Weighted Anderson clusters for the spin-(1, ½) Heisenberg ladder with unequal diagonals

Each cell n ∈ ℤ has spins aₙ and bₙ of lengths 1 and ½ (ħ = 1), and

H = Σₙ [−aₙ·aₙ₊₁ − bₙ·bₙ₊₁ + 0.5 aₙ·bₙ + 2 aₙ·bₙ₊₁ + 1.5 bₙ·aₙ₊₁].

Bound the ground-state energy per cell, e, by sharing each coupling among its copies in a finite cluster, equally and then optimally.

Gaps and percentage ranges come from the printed, rounded bounds, and the ranges are rounded outwards (lower ends down, upper ends up).

If the translates of K add up to H, then e is at least K's lowest level. All bounds are verified and rounded outwards. On the consecutive sites a₁, b₁, a₂, b₂ (written a₁…b₂), equal shares give

K = −a₁·a₂ − b₁·b₂ + (1/4) (a₁·b₁ + a₂·b₂) + 2 a₁·b₂ + (3/2) b₁·a₂.

For total spin 1, with a₁ + b₁ and a₁ + b₁ + a₂ of lengths (½, ½), (3/2, ½), (½, 3/2) or (3/2, 3/2), the matrix is [[17/12, √2/2, −11√2/12, −√10/3], [√2/2, 11/12, 1/3, −√5/4], [−11√2/12, 1/3, −21/8, 7√5/6], [−√10/3, −√5/4, 7√5/6, −17/24]]. The sectors of K begin at (3 − 2√34)/4 ≈ −2.165 for total spin 0 (2 multiplets), −4.5615 for 1 (4), −2.334 for 2 (3) and 0.75 for 3 (1). So e ≥ −4.562.

On a₁…a₃, equal shares give

K = −(1/2) (a₁·a₂ + a₂·a₃) − b₁·b₂ + (1/4) (a₁·b₁ + a₂·b₂) + 2 a₁·b₂ + (3/4) (b₁·a₂ + b₂·a₃).

The sectors of K begin at −2.349 for total spin 0 (4 multiplets), −3.126 for 1 (9), −4.184 for 2 (8), −2.740 for 3 (4) and 0.75 for 4 (1). So e ≥ −4.184.

The lowest multiplet has ⟨a₁·a₂⟩ = 0.922 and ⟨a₂·a₃⟩ = 0.958; ⟨a₁·b₁⟩ = −0.61 and ⟨a₂·b₂⟩ = −0.47; ⟨b₁·a₂⟩ = −0.81 and ⟨b₂·a₃⟩ = −0.50. To first order, moving part of a positive coupling to a copy with a higher mean, or of a negative coupling to a copy with a lower mean, raises the level. Optimizing and rounding gives

K = −1.4 a₁·a₂ + 0.4 a₂·a₃ − b₁·b₂ − 0.3 a₁·b₁ + 0.8 a₂·b₂ + 2 a₁·b₂ + 0.1 b₁·a₂ + 1.4 b₂·a₃.

The sectors of K begin at −3.677 for total spin 0, −3.984 for 1, −3.9942 for 2, −3.812 for 3 and 0.75 for 4. So e ≥ −3.995. This cluster's −3.993 in the table below uses the shares before rounding.

Matrix-product states of bond dimension χ give e ≤ −3.502 (χ = 2), −3.798 (χ = 4), −3.816 (χ = 8) and −3.819 (χ = 16 to 48). For 9 of the 14 clusters tried, picked by their results, the table has the lower bound with equal shares, that level's total spin, and the bound with optimized shares. A gap is the distance to −3.819 as a fraction of |e| ≈ 3.819.

cluster | spins | states | equal shares | total spin | gap | optimized | gap | time
a₁…b₂ | 4 | 36 | −4.562 | 1 | 19% | −4.559 | 19% | 0.01 s
a₁…a₃ | 5 | 108 | −4.184 | 2 | 9.6% | −3.993 | 4.6% | 0.03 s
a₁…b₃ | 6 | 216 | −4.120 | 3/2 | 7.9% | −3.992 | 4.5% | 0.09 s
a₁…a₄ | 7 | 648 | −4.014 | 5/2 | 5.1% | −3.905 | 2.3% | 0.1 s
b₁…a₅ | 8 | 1296 | −4.060 | 2 | 6.3% | −3.904 | 2.2% | 0.2 s
b₁…b₅ | 9 | 2592 | −4.055 | 3/2 | 6.2% | −3.903 | 2.2% | 1 s
a₁…a₅ | 9 | 3888 | −3.958 | 3 | 3.6% | −3.880 | 1.6% | 1 s
a₁…b₅ | 10 | 7776 | −3.964 | 5/2 | 3.8% | −3.876 | 1.5% | 2 s
b₁…b₆ | 11 | 15552 | −3.999 | 2 | 4.7% | −3.875 | 1.5% | 8 s

So −3.875 ≤ e ≤ −3.819. The lower bound comes from the row b₁…b₆, whose shares are listed below. Optimized, a₁…a₄ already beats the −3.958 of nine spins with equal shares. On b₁…b₅ optimizing gains 0.152. With the rest kept equal, reweighting aₙ·aₙ₊₁ and bₙ·bₙ₊₁ alone recovers 16% of the unrounded gain; aₙ·bₙ alone, 3%; aₙ·bₙ₊₁ alone, 8%; bₙ·aₙ₊₁ alone, 44% (separate gains need not add up).

On b₁…b₆, the rounded shares below, listed from left to right, prove e ≥ −3.875. At the optimum, some state of the lowest level gives all copies of a term one mean. The means are uncertified.

term | copies' means at equal shares | new shares | common mean at the optimum | trial state
aₙ·aₙ₊₁ | 0.89, 0.91, 0.91, 0.95 | −0.68, −0.18, −0.28, 0.14 | 0.951 | 0.937
bₙ·bₙ₊₁ | 0.23, 0.23, 0.21, 0.21, 0.22 | 0.02, 0.17, −0.07, −1.54, 0.42 | 0.221 | 0.219
aₙ·bₙ | −0.60, −0.53, −0.54, −0.52, −0.57 | −0.04, 0.04, 0.18, 0.25, 0.07 | −0.548 | −0.551
aₙ·bₙ₊₁ | −0.78, −0.76, −0.75, −0.85 | 0.3, 0.89, 0.7, 0.11 | −0.730 | −0.727
bₙ·aₙ₊₁ | −0.86, −0.77, −0.57, −0.57, −0.64 | 0.03, 0.13, 0.29, 0.52, 0.53 | −0.646 | −0.623

The classical energy is −3.25, so fluctuations deepen it by 17.5 to 19.3%. Linear spin-wave theory gives −3.7764, above [−3.875, −3.819].

With coupling J on bₙ·aₙ₊₁, the cluster a₁…a₃ has these rounded best shares. The upper bounds use χ ≤ 16.

J | equal-share bound | shares of aₙ·aₙ₊₁ | aₙ·bₙ | bₙ·aₙ₊₁ | e ≥ | e ≤
0.375 | −3.522 | −1, 0 | 0, 0.5 | −0.25, 0.625 | −3.34101 | −3.214
0.75 | −3.724 | −1, 0 | −0.25, 0.75 | 0, 0.75 | −3.546 | −3.392
2.25 | −4.702 | −1.5, 0.5 | −0.5, 1 | 0.25, 2 | −4.523 | −4.319
3 | −5.264 | −1.25, 0.25 | −0.5, 1 | 0.25, 2.75 | −5.107 | −4.875